A particle in an ellipse of axis ratio 1.2

A hard wall follows (1.2ρ cos t, ρ sin t), with ρ = 1. Bound the lowest eigenvalue λ of the continuum −∇² inside.

Bounds, including those on the sums u and v, are rounded outwards (lower ones down, upper ones up). Percentages come from the printed bounds.

The area is 1.2π, so Faber–Krahn gives λ ≥ 4.819. In polar coordinates, these two sums solve −∇²ψ = k²ψ exactly, for k = 2.2 and 2.22:

u = J₀(2.2r) + 0.26 J₂(2.2r) cos 2θ + 0.01 J₄(2.2r) cos 4θ
v = J₀(2.22r) + 0.26 J₂(2.22r) cos 2θ + 0.01 J₄(2.22r) cos 4θ

Along the part of the wall that symmetry doesn't repeat, with each term rounded to four decimals and left out if that gives zero:

t | r, θ | u on the wall | v on the wall
0° | 1.200, 0.0° | −0.1154 + 0.1205 + 0.0009 = 0.0060 | −0.1264 + 0.1212 + 0.0009 = −0.0043
7.5° | 1.197, 6.3° | −0.1122 + 0.1175 + 0.0008 = 0.0061 | −0.1232 + 0.1181 + 0.0008 = −0.0043
15° | 1.188, 12.6° | −0.1028 + 0.1083 + 0.0005 = 0.0060 | −0.1138 + 0.1090 + 0.0006 = −0.0042
22.5° | 1.173, 19.0° | −0.0875 + 0.0934 + 0.0002 = 0.0061 | −0.0986 + 0.0940 + 0.0002 = −0.0044
30° | 1.153, 25.7° | −0.0667 + 0.0732 − 0.0002 = 0.0063 | −0.0779 + 0.0737 − 0.0002 = −0.0044
37.5° | 1.130, 32.6° | −0.0414 + 0.0484 − 0.0005 = 0.0065 | −0.0527 + 0.0488 − 0.0005 = −0.0044
45° | 1.105, 39.8° | −0.0130 + 0.0204 − 0.0006 = 0.0068 | −0.0243 + 0.0206 − 0.0006 = −0.0043
52.5° | 1.078, 47.4° | 0.0168 − 0.0091 − 0.0006 = 0.0071 | 0.0055 − 0.0092 − 0.0006 = −0.0043
60° | 1.054, 55.3° | 0.0459 − 0.0381 − 0.0004 = 0.0074 | 0.0347 − 0.0384 − 0.0004 = −0.0041
67.5° | 1.032, 63.6° | 0.0719 − 0.0641 − 0.0001 = 0.0077 | 0.0607 − 0.0647 − 0.0001 = −0.0041
75° | 1.015, 72.2° | 0.0925 − 0.0848 + 0.0002 = 0.0079 | 0.0814 − 0.0856 + 0.0002 = −0.0040
82.5° | 1.004, 81.0° | 0.1058 − 0.0981 + 0.0004 = 0.0081 | 0.0947 − 0.0991 + 0.0004 = −0.0040
90° | 1.000, 90.0° | 0.1104 − 0.1027 + 0.0005 = 0.0082 | 0.0993 − 0.1037 + 0.0005 = −0.0039

A fine grid with a bound on the second derivative proves u ≥ 0.0059 and v ≤ −0.0039 on the whole wall. As v(0) = 1, a nodal domain of v lies inside, so λ ≤ 2.22² = 4.9284. If u were negative somewhere inside, that nodal domain would have the level 2.2², and so by Faber–Krahn an area of at least 1.194π. For r ≤ 0.1, |Jₘ(x)| ≤ (x/2)ᵐ/m! gives u ≥ J₀(0.22) − 0.002 > 0. The remaining area 1.19π is too small. So u is positive, and by Barta λ ≥ 2.2² = 4.84. Linear programs for the coefficients, which must leave a margin for the gaps in the grid, give:

highest order | lower | upper | gap/upper | time
0 | 4.01 | 5.79 | 31% | 0.3 s
2 | 4.8905 | 4.8998 | 0.19% | 0.4 s
4 | 4.89515 | 4.89529 | 0.0029% | 0.4 s
8 | 4.89515 | 4.89529 | 0.0029% | 0.5 s

The best lower bound, 4.89515, beats Faber–Krahn by 1.6%.